Weighted clusters for a Kitaev–Heisenberg-type model on the hyperoctagon lattice, K = (−1, −1, −1, −1), J = −0.3

Spins 1/2 with Pauli matrices σ = (X, Y, Z) sit on the infinite hyperoctagon lattice (the cubic three-coordinated net (10,3)-a). Its 3D cell has twelve sites (A1 to A8, B1 to B4), and B3(−1,1,0) is B3 shifted by (−1,1,0) cells. Each cell's 18 bonds form four symmetry classes:
class 1, K₁ = −1: x-bonds A1–B1, A2–B2, A4–B4, A8–B3(−1,1,0); z-bonds A3–B1, A5–B3, A6–B2, A7–B4 (making three-site paths)
class 2, K₂ = −1: y-bonds A1–A2, A3–A7(0,−1,1), A4–A8, A5–A6(0,−1,1) (making dimers)
class 3, K₃ = −1: x-bonds A3–A5(0,1,0), A6–A7(1,−1,0); z-bonds A1–A8(0,−1,0), A2–A4 (making dimers)
class 4, K₄ = −1: y-bonds B1–B3, B2–B4(1,0,0) (making dimers)
H = Σ K σᵞᵢσᵞⱼ + J Σ σᵢ·σⱼ counts each bond once, with J = −0.3. Here γ is the bond's own axis. Bound the ground-state energy per site, e.

Bounds are rounded outwards (lower ones down, upper ones up), and a tiny safety margin can shift even round values. Unless stated otherwise, gaps and percentages come from the printed numbers.

Let k₁, k₂, k₃, k₄ be the means of ⟨σᵞσᵞ⟩ over each class and c₁, c₂, c₃, c₄ those of ⟨σ·σ⟩ over each class. Then e = −(2/3)k₁ − (1/3)k₂ − (1/3)k₃ − (1/6)k₄ − 0.2 c₁ − 0.1 c₂ − 0.1 c₃ − 0.05 c₄. A symmetry that permutes the bonds' axes permutes X, Y and Z with them, by a rotation that includes time reversal if the permutation is odd. One bond is diagonal in Bell states, with levels 1.9, 0.7, −1.3, −1.3. Term by term, e ≥ −(3/2) × 1.3 = −1.9500.

Any state bounds e from above. These repeat a unit along the given cell vectors, perhaps with commuting or disjoint gates on top, so that interval arithmetic can evaluate them on the infinite lattice.
optimized unit | repeated by | e ≤
twelve unentangled spins | (1,0,0) (0,1,0) (0,0,1) | −0.95 + 10⁻⁶
twelve spins with 18 commuting gates exp(−iθSᶻSᶻ), one a bond, in local axes | (1,0,0) (0,1,0) (0,0,1) | −1.0975
two 12-site clusters | (1,1,−2) (1,0,0) (0,1,0) | −1.0719
two 12-site clusters joined by six 4-site gates | (1,1,−2) (1,0,0) (0,1,0) | −1.1048

For Anderson's cluster bound, spread one cell's total couplings, −8 for k₁, −4 for k₂, −4 for k₃, −2 for k₄, −2.4 for c₁, −1.2 for c₂, −1.2 for c₃ and −0.6 for c₄, over the matching terms in a cluster, to make an operator W. Averaged over its symmetry copies, ⟨W⟩ = 12e in the ground state, so e ≥ λ/12 for its lowest eigenvalue λ. The weights can be tuned, and other terms added with weights that cancel over equivalent places, since neither changes that average. These are five of 35 clusters tried with tuned weights, each the best trade-off of bound and simplicity in its size range, except IV, picked as a weaker contrast:
I, A1 with its three neighbours and three further sites: A1, A2, A8(0,−1,0), B1, A3, B2, B3
II, A1 with its three neighbours and five further sites: A1, A2, A8(0,−1,0), B1, A3, A4, B2, B3(−1,0,0), B3
III, A1 with its three neighbours and seven further sites: A1, A2, A8(0,−1,0), B1, A3, A4(0,−1,0), A4, B2, B3(−1,0,0), B3, A8(1,−1,0)
IV, B1 with two of its three neighbours and eight further sites: B1, A1, A3, A2, A7(0,−1,1), A5(0,1,0), A8(0,−1,0), B2, B4(0,−1,1), B4(1,0,0), B2(−1,−1,1)
V, a decagon with two of its ten neighbours: A1, A2, B2, A6, A5(0,1,−1), A3(0,0,−1), A7(0,−1,0), B4(0,−1,0), A4(0,−1,0), A8(0,−1,0), B4(1,0,0), B2(−1,−1,0)

The table has certified lower bounds on e, with the number of free weights in brackets. The gap is from a row's best bound to the best trial state's energy, relative to that energy's magnitude, 1.1048.
cluster | sites | bonds by class | equal weights | tuned weights | added pair terms | gap | seconds
I | 7 | 3+1+1+1 | −1.3289 | −1.2145 (4) | −1.1918 (16) | 7.9% | 0.2
II | 9 | 4+1+2+1 | −1.2546 | −1.1915 (8) | −1.1686 (36) | 5.8% | 1
III | 11 | 5+2+2+1 | −1.2464 | −1.1742 (12) | −1.1470 (57) | 3.8% | 6
IV | 11 | 4+2+2+2 | −1.2836 | −1.2585 (2) | −1.2236 (14) | 11% | 2
V | 12 | 4+4+2+2 | −1.2735 | none free | none free | 15% | 0.5
On III, tuned weights close 51% of the gap from −1.2464 and added pair terms 19%. The 11 sites of III beat the 12 of V by 0.1265.

Number the sites of II from 1 to 9. Each row's terms share its weight evenly.
for | terms | equal weight | mean in a ground state of that W | tuned weight
k₁ | 1–4 | −2 | 0.282 | −4.6
k₁ | 2–7 | −2 | 0.441 | −1.3
k₁ | 3–8 | −2 | 0.883 | −0.5
k₁ | 4–5 | −2 | 0.621 | −1.6
k₂ | 1–2 | −4 | 0.706 | −4
k₃ | 1–3 | −2 | 0.391 | −2.7
k₃ | 2–6 | −2 | 0.468 | −1.3
k₄ | 4–9 | −2 | 0.699 | −2
c₁ | 1–4 | −0.6 | 0.728 | −1
c₁ | 2–7 | −0.6 | 0.834 | −0.6
c₁ | 3–8 | −0.6 | 0.978 | 0
c₁ | 4–5 | −0.6 | 0.937 | −0.8
c₂ | 1–2 | −1.2 | 0.927 | −1.2
c₃ | 1–3 | −0.6 | 0.637 | −0.8
c₃ | 2–6 | −0.6 | 0.869 | −0.4
c₄ | 4–9 | −0.6 | 0.931 | −0.6
Equal weights let k₁ be 0.282 on 1–4 but 0.883 on the equivalent 3–8. Tuning gives these two terms the weights −4.6 and −0.50, and both means become 0.516 in a mixture of the tuned W's lowest states. With these rounded weights, interval Cholesky factorization proves W ≥ −14.3000, so e ≥ −1.1917. The table's −1.1915 comes from a separate certificate, with the weights tuned to seven decimals.

That optimum still tells apart operators that the lattice makes equivalent. Added terms equalize the sets (a), (b) and (c) in turn, each the best of up to four tried, using five of the 28 further free weights.
set | added terms | mean just before its turn | weight
(a) | X₁X₅ | 0.088 | −0.71
(a) | Z₁Z₅ | 0.433 | 0.71
(b) | Y₁Y₄ | 0.113 | 0.5
(b) | Y₂Y₇ | 0.150 | −0.01
(b) | Y₃Y₈ | −0.220 | −0.09
(b) | Y₄Y₅ | −0.089 | −0.4
(c) | X₃X₇ | 0.487 | 0.11
(c) | X₄X₆ | 0.098 | −0.11
The 16 earlier weights are now −3.85, −1.06, −0.55, −2.54, −4, −2.86, −1.14, −2, −2.09, −0.4, −0.12, 0.21, −1.2, −0.8, −0.4, −0.6. With this rounding, W ≥ −14.1676, so e ≥ −1.1807, a gain of 0.011. With unrounded weights, the three steps bring 34%, 47% and 19% of the gain. The table's −1.1686 comes from a separate certificate, with all 36 free weights tuned to seven decimals.

The best lower bound is the table's entry for III with added pair terms, whose certificate isn't printed. So −1.1470 ≤ e ≤ −1.1048, which is 0.1548 to 0.1970 below the unentangled state's −0.95. Diagonalizing 12 sites with periods (1,0,0) (0,1,0) (0,0,1) gives an uncertified −1.1374.
uncertified mean | optimum of cluster III | best trial state | difference × coefficient in e
k₁ | 0.5349 | 0.5626 | −0.0185
k₂ | 0.4836 | 0.3029 | 0.0602
k₃ | 0.5195 | 0.5554 | −0.0120
k₄ | 0.5096 | 0.2948 | 0.0358
c₁ | 0.8283 | 0.8668 | −0.0077
c₂ | 0.8118 | 0.8986 | −0.0087
c₃ | 0.8174 | 0.8648 | −0.0047
c₄ | 0.8501 | 0.8978 | −0.0024
The last column adds up to 0.0420, which differs from cluster III's gap of 0.0422 owing to rounding.

Retuning cluster III, without added terms, at other values of J gives these bounds, beside some of its uncertified means:
J | e ≥ | c₁ | c₂ | c₃ | c₄
−0.9 | −1.9871 | 0.94 | 0.95 | 0.94 | 0.93
−0.7 | −1.7075 | 0.92 | 0.93 | 0.93 | 0.91
−0.5 | −1.4351 | 0.89 | 0.90 | 0.90 | 0.89
−0.1 | −0.9327 | 0.74 | 0.78 | 0.76 | 0.81
0.1 | −0.7692 | 0.33 | 0.27 | 0.30 | 0.36
0.5 | −0.7501 | −0.35 | −0.30 | −0.35 | −0.30
Used as a trial state at another J, the original ground state has energy e + ((2/3)c₁ + (1/3)c₂ + (1/3)c₃ + (1/6)c₄)(J + 0.3), which can't be below that row's bound. Since e ≤ −1.1048, J = −0.1 gives (2/3)c₁ + (1/3)c₂ + (1/3)c₃ + (1/6)c₄ ≥ (−0.9327 + 1.1048)/0.2 ≥ 0.860 and J = −0.9 gives (2/3)c₁ + (1/3)c₂ + (1/3)c₃ + (1/6)c₄ ≤ (−1.9871 + 1.1048)/(−0.6) ≤ 1.471.